Ten spin-polarized electrons on Haldane's sphere at 2l = 18 with V₁ repulsion

N = 10 spin-polarized electrons share the 19 orbitals of one Landau level on a sphere, a finite shell with l = 9. That is the value 2l = 2 N − 2 of the composite-fermion liquid ν = 1/2 state. With n_m the number of pairs of angular momentum 2l − m (m odd), and Haldane's pseudopotentials V_m as coefficients,
H = n₁.
Bound the ground-state energy E.

Bounds are rounded outwards (lower ones down, upper ones up), and the certificate's constant down. Gaps come from the printed numbers.

The 9 numbers n_m ≥ 0 sum to 45. Spread evenly over the pair states they give 9.21, the mean energy of all 92,378 states. The occupations 1000111110000011110 of the L_z orbitals give E ≤ 6.23. An unrestricted determinant (0.1 s) gives E ≤ 5.87. The best vector in 2,934 occupation states (0.2 s) gives E ≤ 4.56. Gaps to the best upper bound are given as shares of the 4.65 gained below that mean.

Minimizing ⟨H⟩ over mean n_m, under conditions that every state obeys, bounds E from below. The rank-k density multipole has the square G_k = 10 + 2 Σ R_k(m) n_m ≥ 0, where the 6j symbol in R_k(m) = 19(−1)^m{9 9 18−m; 9 9 k} makes it a polynomial in x = (18 − m)(19 − m)/180 − 1: R₁ = x, R₂ = (180 x² + x − 60)/119. The nine holes form h_m = n_m − (1/19) w_m ≥ 0 pairs in a channel of w_m states, so n₁ ≥ 35/19, n₃ ≥ 31/19, n₅ ≥ 27/19 and so on.
The G_k with k ≤ 2 leave the bound at the trivial 0.
With G₁, …, G₃ alone, the minimum 0.31 has n₁ = 7/22, n₃ ≈ 24.36, n₉ = 3.5 and n₁₁ = 387/23, where R₃ ≈ −0.177, −0.424, 0.445, 0.228 and G₁ = G₂ = G₃ = 0. Dually, with rounded multipliers, every V_m ≥ 0.2757 + 0.8820 R₁ + 0.9015 R₂ + 0.6347 R₃, and Σ R_k n_m ≥ −5, so E ≥ 45·0.2757 − 5·2.4182 ≥ 0.31.
With G₁, …, G₄ alone, the minimum 1.15 has n₁ ≈ 1.158, n₃ ≈ 22.26, n₉ = 567/44, n₁₁ ≈ 6.05 and n₁₇ ≈ 2.65, where R₄ ≈ −0.422, −0.029, −0.280, −0.432, 0.889 and G₁ = G₂ = G₃ = G₄ = 0. Dually, again with rounded multipliers, every V_m ≥ 0.3354 + 0.8885 R₁ + 1.0217 R₂ + 0.6722 R₃ + 0.2058 R₄, so E ≥ 45·0.3354 − 5·2.7882 ≥ 1.15.
With G₁, …, G₈ alone, the minimum 1.19 has n₁ ≈ 1.1996, n₃ ≈ 22.09, n₇ ≈ 0.874, n₉ ≈ 11.49, n₁₁ ≈ 6.38, n₁₃ ≈ 0.638 and n₁₇ ≈ 2.33, where R₈ ≈ −0.138, −0.278, −0.076, −0.184, 0.342, −0.127, 0.600 and G₁ = G₂ = G₃ = G₄ = G₇ = G₈ = 0.
With G₁, …, G₁₀ alone, the minimum 1.72 has n₁ ≈ 1.72, n₃ ≈ 19.40, n₅ ≈ 4.43, n₉ ≈ 8.13, n₁₁ ≈ 5.59, n₁₃ ≈ 5.40 and n₁₅ ≈ 0.330, where R₁₀ ≈ −0.025, −0.281, −0.044, −0.017, −0.131, 0.315, −0.440 and G₁ = G₂ = G₃ = G₈ = G₉ = G₁₀ = 0.
Each row gives the bound, and the multipole that its minimum violates most, both from unrounded n_m.
conditions | E ≥ | gap | worst multipole | time
G_k, k ≤ 2 | 0.00 | 98% | G₃ = −23 | <1 ms
G_k, k ≤ 3 | 0.31 | 91% | G₉ = −11 | <1 ms
G_k, k ≤ 4 | 1.15 | 73% | G₁₆ = −3.2 | <1 ms
G_k, k ≤ 5 | 1.15 | 73% | G₁₆ = −3.2 | 1 ms
G_k, k ≤ 6 | 1.15 | 73% | G₁₆ = −3.2 | 2 ms
G_k, k ≤ 8 | 1.19 | 72% | G₉ = −4.4 | 2 ms
G_k, k ≤ 10 | 1.72 | 61% | G₁₁ = −3.5 | 2 ms
G_k, k ≤ 12 | 2.17 | 51% | all ≥ 0 | 2 ms
all G_k, holes | 2.19 | 51% | all ≥ 0 | 4 ms

A rounded certificate for the full linear program subtracts
0.4023 G₁ + 0.3425 G₂ + 0.149 G₃ + 0.0142 G₈ + 0.1467 G₉ + 0.2079 G₁₀ + 0.1299 G₁₁ + 0.091 h₁₇
from H, leaving the constant −13.9107 and pair energies ≥ 0.3577. So E ≥ 45·0.3577 − 13.9107 ≥ 2.18. The best trial state's excess of 2.38 over that sits, by unrounded values, in G₁₀ (22%), G₃ (19%), G₂ (18%), G₁₁ (17%) and G₉ (17%), with the other 7% in smaller terms. The unrounded certificate, which isn't printed, proves the stronger 2.19.

For cubic O, O†O + OO† has no three-body part, so it constrains the n_m too. Its positivity for O = a†a†a† (T1: 23 blocks up to 3×3, 40 ms) gives 3.32 (gap 27%). Adding O = a†a†a (T2: 27 blocks up to 9×9, 0.1 s) gives 4.00 (gap 12%). In all, 4.00 ≤ E ≤ 4.56, with the lower bound from the run with T2, whose own certificate isn't printed.

The mean n_m at each optimum, and the structure factor from all the unrounded n_m (uncertified):
m | x | spread evenly | linear program | + T1, T2 | best trial
1 | 0.70 | 9.21 | 2.19 | 4.01 | 4.55
3 | 0.33 | 8.16 | 18.02 | 13.66 | 12.66
5 | 0.01 | 7.11 | 4.57 | 7.01 | 6.93
7 | −0.27 | 6.05 | 2.56 | 3.87 | 4.81
9 | −0.50 | 5.00 | 6.76 | 5.09 | 5.34
11 | −0.69 | 3.95 | 4.91 | 5.68 | 4.98
13 | −0.83 | 2.89 | 4.44 | 3.72 | 3.37
15 | −0.93 | 1.84 | 1.38 | 1.65 | 1.74
17 | −0.99 | 0.79 | 0.16 | 0.31 | 0.61
G_k/10 for k = 1, …, 12, linear program: 0, 0, 0, 0.36, 2.27, 1.68, 0.77, 0, 0, 0, 0, 0.60.
+ T1, T2: 0.00, 0.10, 0.24, 0.55, 1.76, 1.09, 0.65, 0.42, 0.25, 0.17, 0.27, 0.40.
Best trial: 0.01, 0.12, 0.30, 0.65, 1.45, 1.09, 0.65, 0.42, 0.28, 0.25, 0.32, 0.44.

With the same H and other fluxes:
2l | E ≥ | E ≤
16 | 5.83 | 6.46
17 | 4.87 | 5.43
18 | 4.00 | 4.56
19 | 3.25 | 3.82
The cusp E(17) + E(19) − 2E(18) lies between −1.00 and 1.25, which leaves its sign open.